A Delsarte–Yudin test of orthogonal simplices with 2, 3 and 5 vertices as a ground state of 1/r⁴ on S⁶

N = 10 classical particles lie on the unit sphere in ℝ⁷, and r is the chord between two. The energy E sums 1/r⁴ over all 45 pairs, and E₀ is its minimum. The candidate is the vertices of regular simplices of 2, 3 and 5 points, centred at 0 in mutually orthogonal subspaces.

Bounds are rounded outwards (lower ones down, upper ones up). Unlike other decimals, differences from a bound (also as percentages) use its printed value.

The simplices contain 1 pair with inner product −1, 3 pairs with inner product −1/2 and 10 pairs with inner product −1/4, and the other 31 pairs are orthogonal.

With t = x·y = 1 − r²/2, a pair has f(t) = 1/(2 − 2t)². The zonal polynomials of S⁶ are P₁ = t, P₂ = (7t² − 1)/6, P₃ = (3t³ − t)/2, … Decimals are calculated from unrounded values, and then rounded.
t | partners n (mean) | f | P₂ | P₃
−1 | 1/5 | 1/16 | 1 | −1
−1/2 | 3/5 | 1/9 | 1/8 | 1/16
−1/4 | 2 | 4/25 | −3/32 | 13/128
0 | 31/5 | 1/4 | −1/6 | 0
So E/N = ½ Σ n f = 2339/2400. The candidate's structure factors S_k = 1 + Σ n P_k are S₁ = 0, S₂ = 13/240, S₃ = 333/320, so it's a 1-design. Any configuration's S_k are sums of squares, and for h = Σ c_k P_k,
2E/N = 10c₀ − h(1) + Σ n (f − h) + Σ_(k≥1) c_k S_k.
A bound needs h ≤ f and c₁, c₂, … ≥ 0.

Interpolating f at its own −1, −1/2, −1/2, −1/4, −1/4, 0, 0 gives Newton coefficients 1/16, 7/72, 11/108, 79/675, 412/3375, 532/3375, 652/3375, and h = 0.40667 + (135659/148500) P₁ + 1.1421 P₂ + (84367/87750) P₃ + (62428/111375) P₄ + (34592/160875) P₅ + (20864/482625) P₆. It proves E₀/N ≥ −0.088, and misses the candidate by (c₂S₂ + c₃S₃ + c₄S₄ + c₅S₅ + c₆S₆)/2 ≈ 1.06.

In an ideal 2-design, the 9 partners would have Σt = −1, Σt² = 3/7. Radau quadrature puts them at −1 and the root of 14t + 1, with weights 0.38, 8.62. The divided differences of f at −1, −1/14, −1/14 are
order 0: 1/16, 49/225, 49/225
order 1: 301/1800, 1372/3375
order 2: 3479/13500
Newton's products expand as
t + 1 = 1 + P₁
(t + 1)(t + 1/14) = 3/14 + (15/14) P₁ + (6/7) P₂
So h = 5129/18000 + (133/300) P₁ + (497/2250) P₂. The slack f − h = (49/13500)(t + 1)(t + 1/14)²(101 − 71t)/(1 − t)² is nonnegative on [−1, 1). Hence E₀/N ≥ (10c₀ − h(1))/2 = (10 × 5129/18000 − 1139/1200)/2, and
0.9501 ≤ E₀/N ≤ 0.9746.

These bounds differ by 0.0245, which is 2.5% of the upper bound. Of the slack, 24.8% comes from t = −1/2, 27.0% from t = −1/4, 23.7% from t = 0 and 24.5% from S₂. The candidate is not a ground state: numerical descent reaches a verified E/N ≤ 0.9730, which is below the candidate's E/N by 0.0016, or 6.5% of the gap. So 0.9501 ≤ E₀/N ≤ 0.9730.

Lower degrees give 0.911 (degree 1, contacts at −0.111).